TM gap above band 6 of a hexagonal photonic crystal of round rods, with plane group p6

Light in the plane of an infinite crystal obeys −∇²E = (2πν)² εE, for the field perpendicular to the plane, where ν is 1 over the vacuum wavelength. The cell is spanned by two unit vectors 120° apart. With centres in fractional coordinates, ε = 6 in discs of radius 0.08 centred at (0.1, 2/3), (1/3, 13/30), (13/30, 0.1), (17/30, 0.9), (2/3, 17/30) and (0.9, 1/3); and ε = 1 elsewhere. Bound max ν₆(k) and min ν₇(k) over the Brillouin zone.

Bounds, including that on |k|, are rounded outwards (lower ones down, upper ones up). So are the percentages that bound gap/midgap, which come from the printed bounds on ν.

Wave vectors are listed in the reciprocal basis, so exp(2πi G·r) is periodic for integers G = (h, j), and |G|² = (4/3)[h² + hj + j²]. The discs fill f = 6×π×0.08²/(√3/2) ≈ 0.1392998 of the cell. So ε has mean 1.696 and Fourier coefficients 5 × f F S, where F = 2J₁(x)/x at x = 2π|G| × radius, and S is the mean of exp(−2πi G·r) over the centres. These are the first few, with each entry calculated from unrounded values:

G | G² | x | F | S | coefficient
(1, 0) | 4/3 | 0.58 | 0.958 | −0.202 | −0.135
(1, 1) | 4 | 1.01 | 0.879 | −0.256 | −0.157
(2, 0) | 16/3 | 1.16 | 0.841 | 0.159 | 0.093
(1, 2) | 28/3 | 1.54 | 0.733 | −0.425 | −0.217
(2, 1) | 28/3 | 1.54 | 0.733 | 0.819 | 0.418
(3, 0) | 12 | 1.74 | 0.666 | 0.127 | 0.059
(2, 2) | 16 | 2.01 | 0.573 | −0.348 | −0.139

Write [g] for a function's matrix in the kept plane waves. Ritz's method, with [ε], gives upper bounds. By Cauchy–Schwarz, multiplication by a positive g is at least the operator that is [1/g]⁻¹ on those waves and 0 on the rest. Apply that to g = c − ε, with a constant c > 6. The omitted waves then decouple and see ε = c. So replacing [ε] by c − [1/g]⁻¹ gives lower bounds, so long as each omitted wave has |k + G|² ≥ cν².

Symmetry and time reversal leave 1/6 of the zone, a triangle with corners Γ = (0, 0), K′ = (2/3, −1/3) and K = (1/3, 1/3). There |k| ≤ 0.667, so c = (least omitted |G| − 0.667)²/1.24², rounded down, serves up to ν = 1.24. Where a coarse search puts the edges:

waves | next G² | c | ν₆ at (1/2, −1/4) | ν₇ at Γ | time
13 | 16/3 | 1.75 | ≤ 1.028, no lower bound | ≤ 1.080, no lower bound | 3 ms
43 | 52/3 | 7.95 | [0.842, 0.958] | [1.007, 1.068] | 8 ms
121 | 48 | 25.4 | [0.9288, 0.9377] | [1.0579, 1.0619] | 32 ms
349 | 388/3 | 74.5 | [0.9350, 0.9369] | [1.06047, 1.06116] | 0.3 s

With 349 waves, the symmetry points and corners have:

k | vacuum ν² | ν₆ | ν₇
Γ | 0, 4/3 (×6) | [0.843, 0.845] | [1.060, 1.062]
M = (1/2, 0) | 1/3 (×2), 1 (×2), 7/3 (×4) | [0.934, 0.937] | [1.163, 1.165]
K′ | 4/9 (×3), 16/9 (×3), 28/9 (×6) | [0.905, 0.908] | [1.167, 1.169]

The quadratic form is convex in k. So on a triangle, the top Ritz value in the centre's six lowest states is greatest at a corner, and bounds ν₆ from above. Five triangles give ν₆ ≤ 0.9666:

corners | its ν there
Γ, (1/3, −1/6), (1/6, 1/6) | 0.8641, 0.9449, 0.9452
(1/6, 1/6), (1/3, −1/6), (1/3, 1/12) | 0.9318, 0.9368, 0.9465
(1/6, 1/6), (1/3, 1/12), K | 0.9440, 0.9419, 0.9422
(1/3, −1/6), (1/2, 0), K | 0.9495, 0.9459, 0.9666
(1/3, −1/6), K′, (1/2, 0) | 0.9530, 0.9355, 0.9664

For ν₇, take the lower-bound form, replace it by its tangent in k at the centre, and add a large penalty, of rank six, on its own six lowest states there. The least eigenvalue is then at most ν₇², and concave in k, so it's least at a corner. Five triangles give ν₇ ≥ 1.0490:

corners | its ν there
Γ, (1/6, −1/12), (1/12, 1/12) | 1.0490, 1.0749, 1.0748
(1/12, 1/12), (1/6, −1/12), (1/6, 1/6) | 1.0821, 1.0623, 1.1164
(1/6, −1/12), (1/3, −1/6), (1/6, 1/6) | 1.0744, 1.1152, 1.0973
(1/6, 1/6), (1/3, −1/6), K | 1.1235, 1.0641, 1.1205
(1/3, −1/6), K′, K | 1.1013, 1.1244, 1.0718

Now bisect the worst cell repeatedly, each half keeping its parent's bound if that is better.

triangles | max ν₆ ≤ | min ν₇ ≥ | gap/midgap ≥ | time
1 + 1 | 1.0228 | 0.9541 | not proved | 0.1 s
5 + 5 | 0.9666 | 1.0490 | 8.1% | 0.7 s
20 + 20 | 0.9452 | 1.0604 | 11.4% | 2.7 s
80 + 20 | 0.9392 | 1.0604 | 12.1% | 4.5 s
240 + 20 | 0.9387 | 1.0604 | 12.1% | 9.3 s

So 0.9387 < ν < 1.0604 has no TM mode. Conversely ν₆ ≥ 0.9366 at (7/24, 1/6) and ν₇ ≤ 1.06116 at Γ, which encloses both edges and limits the ratio to 12.5%. Before rounding, the cutoff's uncertainty in those two levels makes up 93% of the enclosures' combined width. Those two Ritz states hold 83% and 17% of their electric energy where ε = 6.

TE modes fill this gap: band 4 runs from below 0.922 at M = (1/2, 0) to above 1.155 at K′.

With 151 waves and other sizes:

radius | max ν₆ | min ν₇
0.065 | [1.019, 1.038] | [1.084, 1.090]
0.075 | [0.954, 0.970] | [1.067, 1.072]
0.085 | [0.899, 0.915] | [1.046, 1.051]
0.095 | [0.855, 0.869] | [1.021, 1.027]

Raising ε anywhere lowers every frequency, so 0.97 < ν < 1.046 stays free of TM modes even if each radius errs independently by up to 0.005.